Temple and Schur bounds for Fe₄ as a butterfly

Sites 1, 2 are Fe²⁺ (s = 2); sites 3, 4 are Fe³⁺ (s = 5/2). H = Σ J Sᵢ·Sⱼ over 5 bonds (model values, cm⁻¹):
J = 20 on 2–3
J = 15 on 1–3, 1–4, 2–4
J = 10 on 1–2
Bound E(S), the lowest energy of total spin S, and find the ground state's spin.

Bounds are rounded outwards (lower ones down, upper ones up), and the squared elements w and the terms of Schur's sum are rounded up. Errors and differences come from the printed numbers.

With S(…) summing spins, H is H₀ = 10 S₁·S₂ + 15 S(1,2)·S(3,4) plus V = 5 S₂·S₃. If S(1,2) and S(3,4) have spins a and b, H₀ has Kambe's levels ε = −2.5 a(a+1) − 7.5 b(b+1) + 7.5 S(S+1) − 60. Also 5 S₂·S₃ ≥ −5×2×(5/2 + 1) = −35.

By Weyl, a sector's nth level is at least its nth ε − 35; ρ is this bound for n = 2. Its first Kambe state has ⟨H⟩ = η ≥ E, where each bond of V adds J × projection factors × the dot product of the groups it joins. V's squared elements w to other states follow from 6j symbols, and only nonzero ones are listed. Temple gives E ≥ η − Σw/(ρ − η) if η < ρ. The Schur complement gives E ≥ L if L < ρ and Σ w/(ε − 35 − L) ≤ η − L.

S = 1, 13 multiplets: (a, b) = (4, 5) at ε = −320, (4, 4) at −245, (3, 4) at −225, (4, 3) at −185, …
  η = −320 + 5×(1/2)×(1/2)×(−24) = −350, and ρ = −280.
  To (4, 4) at −245: w = 5²×11/36 < 7.639
  To (3, 4) at −225: w = 5²×55/36 < 38.2
  Temple: E ≥ −350 − 45.839/70 ≥ −350.655.
  Schur: L = −350.531 works, as 7.639/70.531 + 38.2/90.531 ≤ 0.1084 + 0.422 = 0.5304 ≤ 0.531.

S = 2, 18 multiplets: (a, b) = (4, 5) at ε = −290, (3, 5) at −270, (4, 4) at −215, (3, 4) at −195, …
  η = −290 + 5×(1/2)×(1/2)×(−22) = −317.5, and ρ = −305.
  To (3, 5) at −270: w = 5²×3/4 = 18.75
  To (4, 4) at −215: w = 5²×7/8 = 21.875
  To (3, 4) at −195: w = 5²×11/8 = 34.375
  Temple: E ≥ −317.5 − 75/12.5 ≥ −323.500.
  Schur: L = −319.493 works, as 18.75/14.493 + 21.875/69.493 + 34.375/89.493 ≤ 1.2938 + 0.3148 + 0.3842 = 1.9928 ≤ 1.993.

Diagonalization certifies −350.44438 ≤ E(1) ≤ −350.44437. Errors from that upper end, relative to η − E ≈ −350 + 350.44437 = 0.44437, with Schur and Ritz keeping the lowest Kambe states exactly:
  Weyl: ≥ −355 (1025%)
  Temple: ≥ −350.655 (47%)
  1 state: ≥ −350.531 (19%), ≤ −350 (100%)
  2 states: ≥ −350.504 (13%), ≤ −350.093 (79%)
  3 states: ≥ −350.44495 (0.13%), ≤ −350.4409 (0.78%)
  5 states: ≥ −350.44467 (0.068%), ≤ −350.4423 (0.47%)
  9 states: ≥ −350.44438 (<0.01%), ≤ −350.44436 (<0.01%)
Second-order perturbation theory, −350 − 7.639/75 − 38.2/95 ≈ −350.504, is too low by 13% of η − E.

For other spins Weyl gives E(0) ≥ −295 from (4, 4), E(3) ≥ −280 from (4, 5), E(4) ≥ −220 from (4, 5), and no less for the rest. So S = 1 is lowest, by between −319.493 + 350.44437 = 30.95137 and −317.5 + 350.44438 = 32.94438 cm⁻¹.